The monomer–dimer gas on a two-dimensional net with coordination 4 and 6

The infinite net has sites A, B, C and D in each cell (r₁,r₂). The bonds are A–A(0,1), A–B, A–C, A–C(0,−1), A–D(−1,−1), B–C, B–D, B–D(0,−1), C–D, D–D(0,1) and their translates, where a bare letter means cell 0. Dimers cover bonds, no two sharing a site, with activity z = 1/2. Bound the pressure p = lim (ln Z)/N per site.

Bounds are rounded outwards (lower ones down, upper ones up). Gaps and percentages come from the printed numbers.

By Heilmann–Lieb the matching polynomial's roots are real, with squares x ≤ 4(6 − 1) = 20. So p is the mean of g(x) = ½ ln(1 + (1/2)x), whose derivatives alternate in sign. By Godsil, ⟨xᵏ⟩ counts closed walks of length 2k on the tree of self-avoiding paths.

From A or D, the paths of 1, 2, … steps number 6, 24, 90, 336, 1236, and the closed walks of 2, 4, … steps 6, 6² + 3×5 + 3×3 = 60, 6³ + 2×6×24 + 3×5² + 3×3² + 90 = 696, then 8690 and 113418.
From B or C, the paths of 1, 2, … steps number 4, 18, 72, 274, 1014, and the closed walks of 2, 4, … steps 4, 4² + 3×5 + 3 = 34, 4³ + 2×4×18 + 3×5² + 3² + 72 = 364, then 4344 and 55132.
With four rings of 3 bonds per cell, the mean first departs from that on the tree of all non-reversing paths at k = 3: 536 − 6×4/4 = 530.

For k = 0, 1, …, the moments mₖ = ⟨xᵏ⟩ begin 1, 5, 47, 530, 6517, 84275, 1126154, 15398500. The means of (20 − x)xᵏ begin 15, 53, 410, 4083, 46065, 559346.

A Gauss, Radau or Lobatto rule replaces the spectrum by a few weighted nodes with the same moments up to order K, fixing none, one or both ends of x's range as nodes. The others are the roots of a polynomial that is orthogonal under the weight which vanishes at those ends. The rule integrates a Hermite interpolant of g, whose remainder has one sign, so rules with a node at 0 give lower bounds and the others upper bounds.
K = 1: Lobatto gives (3/4) g(0) + (1/4) g(20), so p ≥ 0.299.
   Gauss gives g(5), so p ≤ 0.627.
K = 2: Radau gives (22/47) g(0) + (25/47) g(47/5), so p ≥ 0.462.
   Radau gives (225/247) g(53/15) + (22/247) g(20) ≈ 0.464 + 0.107, so p ≤ 0.571.
K = 3: Lobatto gives 0.4074 g(0) + 0.55864 g(410/53) + 0.03392 g(20) ≈ 0 + 0.4421 + 0.0407, so p ≥ 0.482.
   Gauss, from the roots of 22x² − 295x + 441, gives 0.6708 g(1.714) + 0.3292 g(11.70) ≈ 0.208 + 0.317, so p ≤ 0.525.
K = 4: Radau, from the roots of 441x² − 7675x + 25399, gives 0.30517 g(0) + 0.47029 g(4.4442) + 0.22454 g(12.959) ≈ 0 + 0.275 + 0.226, so p ≥ 0.501.
   Radau, from the roots of 3341x² − 39515x + 48299, gives 0.61462 g(1.384) + 0.37234 g(10.44) + 0.013040 g(20) ≈ 0.162 + 0.340 + 0.016, so p ≤ 0.518.
K = 5: Lobatto, from the roots of 48299x² − 767415x + 2215761, gives 0.2790 g(0) + 0.452778 g(3.79257) + 0.26326 g(12.096) + 0.004920 g(20) ≈ 0 + 0.2407 + 0.2570 + 0.0059, so p ≥ 0.5036.
   Gauss, from the roots of 7751x³ − 165265x² + 853639x − 608770, gives 0.4912 g(0.8463) + 0.3445 g(6.773) + 0.1643 g(13.70) ≈ 0.0867 + 0.2547 + 0.1693, so p ≤ 0.5107.
K = 6: Radau, from the roots of 304385x³ − 7674286x² + 54133190x − 92113079, gives 0.22597 g(0) + 0.38483 g(2.4995) + 0.26254 g(8.5466) + 0.12666 g(14.166) ≈ 0 + 0.1560 + 0.2183 + 0.1323, so p ≥ 0.5066.
   Radau, from the roots of 6183005x³ − 122860664x² + 574837880x − 355916321, gives 0.4594 g(0.7284) + 0.34385 g(6.024) + 0.19497 g(13.12) + 0.0018162 g(20) ≈ 0.0713 + 0.2389 + 0.1972 + 0.0022, so p ≤ 0.5096.

Gaps are relative to the last row's midpoint, p ≈ 0.508, and some odd K are skipped.
K | p ≥ | p ≤ | gap/p
6 | 0.5066 | 0.5096 | 0.59%
7 | 0.5070 | 0.5084 | 0.28%
8 | 0.50759 | 0.50816 | 0.11%
10 | 0.50777 | 0.50790 | 0.026%
12 | 0.507814 | 0.507839 | 0.0049%
These rules and 12 exact moments took 1 s. The Mayer series begins 5/4 − 47/16 + 265/24 − 6517/128 ≈ −41.56, with growing terms. Over a range of z, K = 8 gives:
z | p ≥ | p ≤
1/8 | 0.212266 | 0.212269
1/4 | 0.339447 | 0.339495
1/2 | 0.50759 | 0.50816
1 | 0.7132 | 0.7168
2 | 0.948 | 0.963
5 | 1.290 | 1.336

The covered share of the sites is ρ = ⟨zx/(1 + zx)⟩. Its derivatives in x alternate too, and the rules without the top node are Padé approximants. These are the first few.
ρ ≤ 5z/(1 + 5z) ≤ 0.7143
ρ ≥ 25z/(5 + 47z) ≥ 0.4385
ρ ≤ (110z + 441z²)/(22 + 295z + 441z²) ≤ 0.5908
ρ ≥ (2205z + 17648z²)/(441 + 7675z + 25399z²) ≥ 0.5188
ρ ≤ (38755z + 462028z² + 608770z³)/(7751 + 165265z + 853639z² + 608770z³) ≤ 0.5554
K = 12 gives 0.54344 ≤ ρ ≤ 0.54366. The Bethe approximation, which ignores rings, gives p ≈ 0.5097, and that lies 0.37% of p above the upper bound.